Lower bounds from smaller clusters, for a negative biexciton with hole mass 1.25 and electron mass 1

Five point charges move in continuous three-dimensional space, with H = Σ pᵢ²/2mᵢ + Σᵢ<ⱼ qᵢqⱼ/rᵢⱼ and ħ = 1. Particles 1 to 5 have charges +1, +1, −1, −1, −1 and masses 1.25, 1.25, 1, 1, 1. E is the bottom of the spectrum, at zero total momentum. No exclusion principle is imposed, as if identical particles were bosons or all had different internal states. Labels such as 13 name groups of particles. Bound E by splitting H.

Bounds are rounded outwards (lower ones down, upper ones up). Gaps, and percentages of them, come from the printed numbers.

If H is split into pieces, E is at least the sum of their ground energies. An attraction −g/r with kinetic energy νk²/2, where the momentum k is conjugate to the separation, has the ground energy −g²/(2ν). An isolated pair has ν = 1/mᵢ + 1/mⱼ:
attracting pairs | g | ν | energy alone
13, 14, 15, 23, 24, 25 | 1 | 1.8 | −5/18

Drop the repulsions (12, 34, 35, 45) and divide each particle's kinetic energy equally among its attractions. Rounded down, the pairs get ν₁₃ = ν₁₄ = ν₁₅ = ν₂₃ = ν₂₄ = ν₂₅ = 23/30, so E ≥ −½[6 × 1/(23/30)] ≥ −3.9131. Tuning the shares was found to gain under 1%.

At zero total momentum p₁ can be eliminated, and any combination Σcₙpₙ with cⱼ − cᵢ = 1 (and c₁ = 0) is conjugate to the separation of i and j. A semidefinite program picks
k₁₃ = 0.478p₂ + p₃ + 0.345p₄ + 0.345p₅, ν₁₃ = 1.163
k₁₄ = 0.478p₂ + 0.345p₃ + p₄ + 0.345p₅, ν₁₄ = 1.163
k₁₅ = 0.478p₂ + 0.345p₃ + 0.345p₄ + p₅, ν₁₅ = 1.163
k₂₃ = −0.478p₂ + 0.522p₃ − 0.134p₄ − 0.134p₅, ν₂₃ = 1.163
k₂₄ = −0.478p₂ − 0.134p₃ + 0.522p₄ − 0.134p₅, ν₂₄ = 1.163
k₂₅ = −0.478p₂ − 0.134p₃ − 0.134p₄ + 0.522p₅, ν₂₅ = 1.163
To three decimals, Σνk² is 1.594p₂² + 1.799p₃² + 1.799p₄² + 1.799p₅² + 1.597p₂·p₃ + 1.597p₂·p₄ + 1.597p₂·p₅ + 1.598p₃·p₄ + 1.598p₃·p₅ + 1.598p₄·p₅, and twice the kinetic energy is 1.6p₂² + 1.8p₃² + 1.8p₄² + 1.8p₅² + 1.6p₂·p₃ + 1.6p₂·p₄ + 1.6p₂·p₅ + 1.6p₃·p₄ + 1.6p₃·p₅ + 1.6p₄·p₅. Unrounded, the latter minus the former is positive semidefinite. So E ≥ −½[6 × 1/1.163] ≥ −2.5796.

A triple can also keep part of a repulsion. Each takes a positive part of the kinetic form, which fixes its three ν (rounded here, with their shares of the isolated values; the rest of each is spent in triples that lack that pair). Its energy is at least inf (hφ)/φ for its Hamiltonian h and any φ > 0 (Barta). Here log φ is a polynomial of 255 terms in compactified distances, and Bernstein expansions verify the infimum. With optimized shares:
134 (and likewise 135, 145, 234, 235, 245): potential −0.365/r₁₃ − 0.365/r₁₄ + 0.5/r₃₄, with ν₁₃ = 0.5483 (30%), ν₁₄ = 0.5483 (30%), ν₃₄ < 0.0001. Its pair 13 alone would have −0.1215, and the triple is above −0.12166.
123 (and likewise 124, 125): potential −0.27/r₁₃ − 0.27/r₂₃ + (1/3)/r₁₂, with ν₁₃ = 0.4682 (26%), ν₂₃ = 0.4682 (26%), ν₁₂ < 0.0001. Its pair 13 alone would have −0.07785, and the triple is above −0.07810.
So E ≥ −6 × 0.12166 − 3 × 0.07810 ≥ −0.9643.

From above, 300 correlated Gaussians give E ≤ −0.6185, in ball arithmetic. Relative to that energy:
pieces | E ≥ | gap | seconds
pairs, equal shares | −3.9131 | 533% | –
pairs, mixed momenta | −2.5796 | 317% | 0.02
triples | −0.9643 | 56% | 44
Thus −0.9643 ≤ E ≤ −0.6185, from the row for triples. Triples close 82% of the gap that pairs leave.

The rest is uncertified. The triples' own trial energies add up to −0.9625, so up to about 0.52% of their gap comes from bounding them, and the rest from the splitting. With the repulsions dropped, the best triples would give about −2.49. In the Gaussian state the repulsion is 0.265 (12) and 0.648 (34, 35, 45), or 47% of the pairs' gap of 1.9611. Each triple's mean in that state exceeds its bound. The last column is the loss, relative to |E|, of the best splitting without that triple and its copies.
triple | mean | excess, over all copies | loss without it
134 (×6) | −0.07706 | 0.26760 | 142%
123 (×3) | −0.05208 | 0.07806 | 33%

The relaxations' optimal ⟨1/r⟩, beside the Gaussian state's:
pairs | coupling | pairs' optimum | triples' optimum | Gaussians
12 | +1 | dropped | 0.072 | 0.265
13, 14, 15, 23, 24, 25 | −1 | 0.860 | 0.33 | 0.358
34, 35, 45 | +1 | dropped | under 0.002 | 0.216